Weighted clusters for the spin-1/2 J–Q model on a partly bond-decorated Union Jack lattice, J = (1, 0.4), Q = 1

Spins 1/2 sit on the infinite Union Jack lattice with an extra site on each bond of one kind. Its 2D cell has four sites (A, B, C1, C2), and C1(0,1) is C1 shifted by (0,1) cells. Each cell's eight bonds form two symmetry classes:
class 1, J₁ = 1: A–C1, A–C1(0,1), A–C2, A–C2(−1,0) (making a connected net)
class 2, J₂ = 0.4: A–B, A–B(−1,0), A–B(0,−1), A–B(−1,−1) (original bonds, making a connected net)
H = Σ J Sᵢ·Sⱼ − Q Σ R counts each bond once, with Q = 1 and ħ = 1. Each cell has a term R on the rings A–B(−1,0)–A(0,1)–C1(0,1), A–B(0,−1)–A(1,0)–C2, A–B–A(0,1)–C1(0,1) and A–B–A(1,0)–C2. On a ring 1–2–3–4, R = Π₁₂Π₃₄ + Π₁₄Π₂₃, with the singlet projector Πᵢⱼ = 1/4 − Sᵢ·Sⱼ. Bound the ground-state energy per site, e.

Bounds are rounded outwards (lower ones down, upper ones up). Gaps and percentages come from the printed numbers.

Let c₁, c₂ be the means of ⟨S·S⟩ over each class and r that of ⟨R⟩ over the rings. Then e = c₁ + 0.4 c₂ − r. One bond has S·S = −3/4, 1/4 at total spin 0, 1, with levels −0.75, 0.25 in class 1; −0.3, 0.1 in class 2. R lies between 0 and 3/2. Term by term, e ≥ −0.75 − 0.3 − 1.5 = −2.5500.

Any state bounds e from above. These repeat a unit along the given cell vectors, perhaps with commuting or disjoint gates on top, so that interval arithmetic can evaluate them on the infinite lattice.
optimized unit | repeated by | e ≤
four unentangled spins | (1,0) (0,1) | −0.85 + 10⁻⁶
one 16-site cluster | (2,0) (1,−2) | −1.0177
one 16-site cluster joined by three 4-site gates | (2,0) (1,−2) | −1.0747

For Anderson's cluster bound, spread one cell's total couplings, 4 for c₁, 1.6 for c₂ and −4 for r, over the matching terms in a cluster, to make an operator W. Averaged over its symmetry copies, ⟨W⟩ = 4e in the ground state, so e ≥ λ/4 for its lowest eigenvalue λ. The weights can be tuned, and other terms added with weights that cancel over equivalent places, since neither changes that average. These are six of 47 clusters tried with tuned weights, each the best trade-off of bound and simplicity in its size range, except V, picked as a weaker contrast:
I, C1 with its two neighbours and three further sites: C1, A(0,−1), A, C1(0,−1), B(0,−1), B(−1,−1)
II, A with six of its eight neighbours and one further site: A, C1, C1(0,1), C2, C2(−1,0), B(0,−1), B(−1,−1), A(0,−1)
III, a class-1 bond with its eight neighbours and one further site: A, C1, A(0,−1), C1(0,1), C1(0,−1), B(0,−1), B(−1,−1), C2, C2(−1,0), B, B(−1,0)
IV, A with its eight neighbours and four further sites: A, C1, C2, C1(0,1), C2(−1,0), B, B(−1,0), B(0,−1), B(−1,−1), A(1,0), A(−1,0), A(0,1), A(0,−1)
V, B with its four neighbours and eight further sites: B, A, A(1,0), A(0,1), A(1,1), C2, C1(0,1), C2(0,1), C1(1,1), B(1,0), B(−1,0), B(0,1), B(0,−1)
VI, a class-2 square with twelve of its 15 neighbours: A, B, A(1,0), B(0,−1), C1, C1(1,0), C1(0,1), C1(1,1), A(0,1), A(0,−1), A(1,1), A(1,−1), B(1,0), B(−1,0), B(1,−1), B(−1,−1)

The table has certified lower bounds on e, with the number of free weights in brackets. The gap is from a row's best bound to the best trial state's energy, relative to 0.9497, that state's depth below the infinite-temperature energy −0.125.
cluster | sites | bonds by class | equal weights | tuned weights | added pair terms | added four-site terms | gap | seconds
I | 6 | 3+4 | −1.6311 | −1.4214 (3) | none free | −1.4213 (6) | 36% | <0.1
II | 8 | 5+4 | −1.5258 | −1.2227 (4) | −1.2144 (8) | −1.2001 (30) | 13% | 0.2
III | 11 | 6+6 | −1.4653 | −1.1518 (6) | −1.1314 (19) | −1.1082 (186)* | 3.5% | 42
IV | 13 | 8+12 | −1.3803 | −1.1044 (2) | none free | −1.1039 (5) | 3.1% | 1
V | 13 | 8+12 | −1.3072 | −1.3014 (2) | −1.2913 (3) | −1.2911 (6) | 23% | 1
VI | 16 | 8+16 | −1.4567 | −1.2707 (5) | −1.2451 (15) | not run | 18% | 20
A * marks a search that stopped early. On IV, tuned weights close 90% of the gap from −1.3803, added pair terms none and added four-site terms 0.16%. The 11 sites of III beat the 13 of V by 0.1829.

Number the sites of IV from 1 to 13. Each row's terms share its weight evenly.
for | terms | equal weight | mean in a ground state of that W | tuned weight
c₁ | 1–2, 1–3, 1–4, 1–5 | 2 | −0.219 | 6.1
c₁ | 2–13, 3–10, 4–12, 5–11 | 2 | −0.643 | −2.1
c₂ | 1–6, 1–7, 1–8, 1–9 | 8/15 | −0.315 | 4
c₂ | 6–10, 6–12, 7–11, 7–12, 8–10, 8–13, 9–11, 9–13 | 16/15 | −0.234 | −2.4
r | 1–6–10–3, 1–6–12–4, 1–7–12–4, 1–8–10–3, 11–7–1–5, 11–9–1–5, 13–8–1–2, 13–9–1–2 | −4 | 0.845 | −4
Equal weights let c₁ be −0.643 on 2–13 but −0.219 on the equivalent 1–2. Tuning gives these two terms the weights −0.53 and 1.5, and both means become −0.324 in a mixture of the tuned W's lowest states. For total Sᶻ = 1/2, 3/2, 5/2, 7/2, 9/2, W's lowest levels are −4.4188, −4.4188, −4.4152, −4.4043, −4.3678, and no other sector goes below the least of them. With these rounded weights, interval Cholesky factorization proves W ≥ −4.4188, so e ≥ −1.1047. The table's −1.1044 comes from a separate certificate, with the weights tuned to seven decimals.

The best lower bound is the table's entry for IV with added four-site terms, whose certificate isn't printed. So −1.1039 ≤ e ≤ −1.0747, which is 0.2247 to 0.2539 below the unentangled state's −0.85. Diagonalizing 20 sites with periods (2,−1) (1,2) gives an uncertified −1.0923.
uncertified mean | optimum of cluster IV | best trial state | difference × coefficient in e
c₁ | −0.3241 | −0.3264 | −0.0023
c₂ | −0.2878 | −0.2691 | 0.0075
r | 0.6647 | 0.6407 | 0.0240
The last column adds up to 0.0292, which is cluster IV's gap.

Retuning cluster IV, without added terms, at other values of Q gives these bounds, beside its uncertified means:
Q | e ≥ | c₁ | c₂ | r
0.25 | −0.6104 | −0.34 | −0.27 | 0.65
0.5 | −0.7735 | −0.33 | −0.28 | 0.66
0.75 | −0.9385 | −0.33 | −0.29 | 0.66
1.25 | −1.2708 | −0.32 | −0.29 | 0.67
1.5 | −1.4377 | −0.32 | −0.29 | 0.67
2 | −1.7719 | −0.32 | −0.29 | 0.67
Used as a trial state at another Q, the original ground state has energy e + (−r)(Q − 1), which can't be below that row's bound. Since e ≤ −1.0747, Q = 2 gives r ≤ (−1.7719 + 1.0747)/(−1) ≤ 0.698 and Q = 0.25 gives r ≥ (−0.6104 + 1.0747)/0.75 ≥ 0.619.